Lower bounds from spin-reflection positivity for a C₁₂H₁₂ non-Kekulé diradical with one square in the Pariser–Parr–Pople model

The molecule is C₁₂H₁₂, with the SMILES [CH2]C(=C)C(=C)C1=C(C([CH2])=C)C=C1. Its 12 carbons, numbered in that order, have one π orbital each, and the 12 bonds are 1–2–3, 4–5, 6–7–8–9, 11–12, 2–4, 4–6, 6–12, 7–11 and 8–10. The Hamiltonian is H = −t Σ hᵢⱼ + U Σ nᵢ↑nᵢ↓ + Σ Vᵢⱼ(nᵢ − 1)(nⱼ − 1), where hᵢⱼ = Σσ (c†ᵢσ cⱼσ + h.c.) hops along a bond. Here t = 2.4 eV and U = 11.26 eV. The geometry is idealized as flat, with bonds of 1.4 Å, regular rings, radial bonds from the rings and 120° angles in the chains; 1–2–4–5, 2–4–6–7 and 6–7–8–10 are trans. The last sum has each pair of atoms once. At r Å apart, Vᵢⱼ is Ohno's form U/√(1 + (Ur/14.4)²) rounded to 0.01 eV, which at the shortest distances gives 7.59 eV at 1.40 Å, 6.11 eV at 1.98 Å and 5.25 eV at 2.425 Å.

E(M) is the lowest energy of this finite lattice model with 12 π electrons and Sᶻ = M, that is, with total spin at least M. We certify these energies and the spin gap.

Bounds are rounded outwards (lower ones down, upper ones up), unless marked ≈. Differences and percentages come from the printed numbers.

Atoms 1, 3, 4, 7, 9, 10 and 12 form one sublattice, against five in the other, and we start from half the difference, M = 1. Exchange particles and holes for the down spins, with a sign on one sublattice. A state becomes a 792×792 matrix W, indexed by the occupations a of seven up electrons and b of seven down holes. H acts as L(W) = TW + WT + D∘W, where T is the spinless hopping, ∘ multiplies entries, and D(a, b) = ½Σᵢⱼ Vᵢⱼ(aᵢ − bᵢ)(aⱼ − bⱼ) with Vᵢᵢ = 11.26 eV. Moving one electron from atom 1 to 2 costs D = 11.26 − 7.59 = 3.67 eV. The matrix V has no eigenvalue below 1.60 eV, so the cross term −a·Vb is minus a Gram matrix.

Replacing a Hermitian W by |W| can't raise that term and changes no other, so some lowest state has W₀ ⪰ 0 (Lieb). If W ≻ 0 and L(W) ⪰ eW, then E(1) tr(W₀W) = tr(W₀L(W)) ≥ e tr(W₀W). This matrix form of Barta's bound needs only 792×792 factorizations for 627,264 amplitudes. The Hückel levels are ±5.767, ±4.477, ±3.394, ±2.074 and 0 (four times) eV. W = 1 has L(W) = 2T, so the lowest seven give e ≈ 2×(−15.712) = −31.424 eV. The best determinant found gives −21.64567 eV and a converged Lanczos vector −22.66994 eV. Errors below are measured from the latter, as shares of the correlation energy between the two, 1.02427 eV.

The matrix exp(−βT) is a projected spin-density-wave state, and multiplying its entries by exp(−gD), a Jastrow factor, keeps it positive (β and g are in 1/eV). With tr W² = 1 and δ = 10⁻⁷ added to the diagonal, the largest e and the Rayleigh quotient bracket E(1) (a dash is below −100):

β | g = 0 | g = 0.02 | g = 0.05 | g = 0.07 | g = 0.1
0.3 | [−37, −20.9] | [−25.6, −20.7] | [−24.4, −20.1] | [−24.6, −19.6] | [−25.2, −18.8]
0.5 | [–, −21.6] | [−72, −21.93] | [−26.6, −22.04] | [−23.8, −21.94] | [−24.3, −21.5]
0.7 | [–, −21.3] | [–, −21.85] | [−38, −22.29] | [−26.2, −22.38] | [−24.4, −22.24]
1.5 | [–, −20.5] | [–, −21.2] | [−64, −22.01] | [−46, −22.30] | [−37, −22.43]
3 | [–, −20.3] | [–, −21.1] | [−97, −21.91] | [−88, −22.22] | [−85, −22.38]
10 | [–, −20.3] | [–, −21.1] | [–, −21.90] | [–, −22.21] | [–, −22.38]

The best lower bound here, at β = 0.5 and g = 0.07, errs by 110%, and the best upper bound, at β = 1.5 and g = 0.1, by 23%. The latter state's own lower bound is worse than that of W = 1. Lanczos vectors grown from W = 1 needn't be positive, so δ is tuned for their lower bounds.

steps | least eigenvalue of W | δ | E(1) ≥ | error | E(1) ≤ | error
4 | −0.02 | 0.03 | −25.74 | 300% | −19.021 | 356%
8 | −0.008 | 0.03 | −24.13 | 143% | −22.309 | 35%
12 | −0.007 | 0.1 | −25.68 | 294% | −22.581 | 8.7%
16 | −0.003 | 0.1 | −27.05 | 428% | −22.607 | 6.1%
24 | −0.003 | 0.03 | −27.15 | 437% | −22.655 | 1.5%
32 | −5×10⁻⁴ | 0.01 | −25.30 | 257% | −22.6671 | 0.28%
48 | −3×10⁻⁵ | 3×10⁻⁴ | −23.08 | 40% | −22.66992 | 0.0020%

After 152 Lanczos steps, W's eigenvalues begin 0.787, 0.412, 0.220, 0.155 and 0.145, and five of the 792 are below 10⁻⁷. With δ = 10⁻⁹ it proves −22.66995 ≤ E(1) ≤ −22.66994 eV, in 16 s. Other sectors go the same way.

M | size of W | free electrons | E(M) ≥ | E(M) ≤ | E(M) − E(M − 1)
0 | 924 | −31.424 | −22.6700 | −22.6699 | –
1 | 792 | −31.424 | −22.6700 | −22.6699 | [−0.0001, 0.0001]
2 | 495 | −31.424 | −22.3999 | −22.3998 | [0.2700, 0.2702]
3 | 220 | −27.276 | −19.5017 | −19.5016 | [2.8981, 2.8983]
4 | 66 | −20.488 | −14.4544 | −14.4543 | [5.0472, 5.0474]
5 | 12 | −11.534 | −8.0431 | −8.0430 | [6.4112, 6.4114]
6 | 1 | 0.000 | 0.0000 | 0.0000 | [8.0430, 8.0431]

So E(1) belongs to a triplet, no state lies more than 0.0001 eV below it, and the lowest state of higher spin is 0.2700 to 0.2702 eV above it, against 0.000 eV for free electrons.